Model of an ion on its first red and second blue sidebands: bounds on ⟨a†a⟩

A doublet (σz = ±1, σ₊ = σ₋† = |↑⟩⟨↓|) couples to an untruncated oscillator a. In units of a's quantum,
H = a†a + 1.5σz + 1.5(aσ₊ + a†σ₋) + 0.4(a†²σ₊ + a²σ₋).
Enclose ⟨a†a⟩ in the lowest of the states that H connects to |0,↓⟩ (no quanta).

Bounds are rounded outwards (lower ones down, upper ones up), and pivots are rounded down. Widths come from the printed numbers.

aσ₊ annihilates |0,↓⟩, and a†²σ₊ and a†σ₋ alternately generate |0,↓⟩, |2,↑⟩, |3,↓⟩, |5,↑⟩, |6,↓⟩, …. In this chain d(n) = ⟨n|H|n⟩ and β(n) = ⟨n−1|H|n⟩², counting sites from 0.
|3j,↓⟩: d(2j) = 3j − 1.5, β(2j) = 2.25(3j).
|3j+2,↑⟩: d(2j+1) = (3j+2) + 1.5 = 3j + 3.5, β(2j+1) = 0.16(3j+2)(3j+1).
Thus d = −1.5, 3.5, 1.5, 6.5, 4.5, 9.5, 7.5, 12.5, … and β = 0, 0.32, 6.75, 3.2, 13.5, 8.96, 20.25, 17.6, ….

The lowest state is a trial state for H + εa†a, whose lowest level therefore obeys E(ε) ≤ E(0) + ε⟨a†a⟩. So E(0) is needed from above, and E(±ε) from below. The state ψ = (200, −46, 47, −15, 11, −4, 2, −1) has Σψ² = 44692 and Σdψ² = −60000 + 7406 + 3313.5 + 1462.5 + 544.5 + 152 + 30 + 12.5 = −47079, and the links subtract 2(9200√0.32 + 2162√6.75 + 705√3.2 + 165√13.5 + 44√8.96 + 8√20.25 + 2√17.6) ≥ 25729.6, so ⟨H⟩ ≤ (−47079 − 25729.6)/44692 ≤ −1.6291. Its own value of a†a, (4232 + 6627 + 1125 + 726 + 128 + 36 + 11)/44692 ≈ 0.288, is no bound.

For ε = 0.05, d(2j) = 3.15j − 1.5 and d(2j+1) = 3.15j + 3.6. For any weight q > 0, a link can lower the energy by at most qψ(n)² + (β/q)ψ(n−1)², by a completed square. So H ≥ diag R, with R(n) = d(n) − q(n) − β(n+1)/q(n+1) and q(0) = 0. The weights q(2j) = 0.625(3j) and q(2j+1) = 0.625(3j+2) give
R(2j) = 3.15j − 1.5 − 0.625(3j) − 0.256(3j+1) = 0.507j − 1.756,
R(2j+1) = 3.15j + 3.6 − 0.625(3j+2) − 3.6 = 1.275j − 1.25.
Beyond site 7, R(n) ≥ R(8) = 0.272 ≥ x = −1.617, so there the pivots of H − x, eliminated inwards by p(n) = d(n) − x − β(n+1)/p(n+1), are at least q(n). From q(8) = 7.5, rounding down:
p(7): 14.667 − 27/7.5 → 11.067
p(6): 9.567 − 17.6/11.067 → 7.9766
p(5): 11.517 − 20.25/7.9766 → 8.9783
p(4): 6.417 − 8.96/8.9783 → 5.419
p(3): 8.367 − 13.5/5.419 → 5.8757
p(2): 3.267 − 3.2/5.8757 → 2.7223
p(1): 5.217 − 6.75/2.7223 → 2.7374
p(0): 0.117 − 0.32/2.7374 → 0.0001
All are positive, so E(0.05) ≥ −1.617.

For ε = −0.05, d(2j) = 2.85j − 1.5 and d(2j+1) = 2.85j + 3.4. The same q gives R(2j) = 0.207j − 1.756 and R(2j+1) = 0.975j − 1.45. Beyond site 7, R(n) ≥ R(8) = −0.928 ≥ x = −1.6465, and from q(8) = 7.5:
p(7): 13.5965 − 27/7.5 → 9.9965
p(6): 8.6965 − 17.6/9.9965 → 6.9358
p(5): 10.7465 − 20.25/6.9358 → 7.8268
p(4): 5.8465 − 8.96/7.8268 → 4.7017
p(3): 7.8965 − 13.5/4.7017 → 5.0251
p(2): 2.9965 − 3.2/5.0251 → 2.3596
p(1): 5.0465 − 6.75/2.3596 → 2.1858
p(0): 0.1465 − 0.32/2.1858 → 0.0001
So E(−0.05) ≥ −1.6465.

Hence ⟨a†a⟩ ≥ (−1.617 + 1.6291)/0.05 = 0.242 and ⟨a†a⟩ ≤ (−1.6291 + 1.6465)/0.05 = 0.348. With more digits in the energies, and ⟨a†a⟩ ≈ 0.287 as the scale:
last site kept | ε | lower | upper | width/⟨a†a⟩
3 | ±0.1 | 0.09 | 0.61 | 1.8
3 | ±0.01 | −1.17 | 1.81 | 10
3 | ±0.001 | −14.5 | 15.1 | 103
7 | ±0.1 | 0.21 | 0.43 | 0.77
7 | ±0.01 | 0.272 | 0.302 | 0.10
7 | ±0.001 | 0.23 | 0.34 | 0.38
14 | ±0.1 | 0.21 | 0.43 | 0.77
14 | ±0.01 | 0.277 | 0.297 | 0.070
14 | ±0.001 | 0.2856 | 0.2875 | 0.0066

The curvature −E″(0) ≈ 1.8 adds about 1.8|ε| to the width at small ε, while errors in the energies are divided by |ε|. From the row with last site 14 and ε = ±0.001, 0.2856 ≤ ⟨a†a⟩ ≤ 0.2875.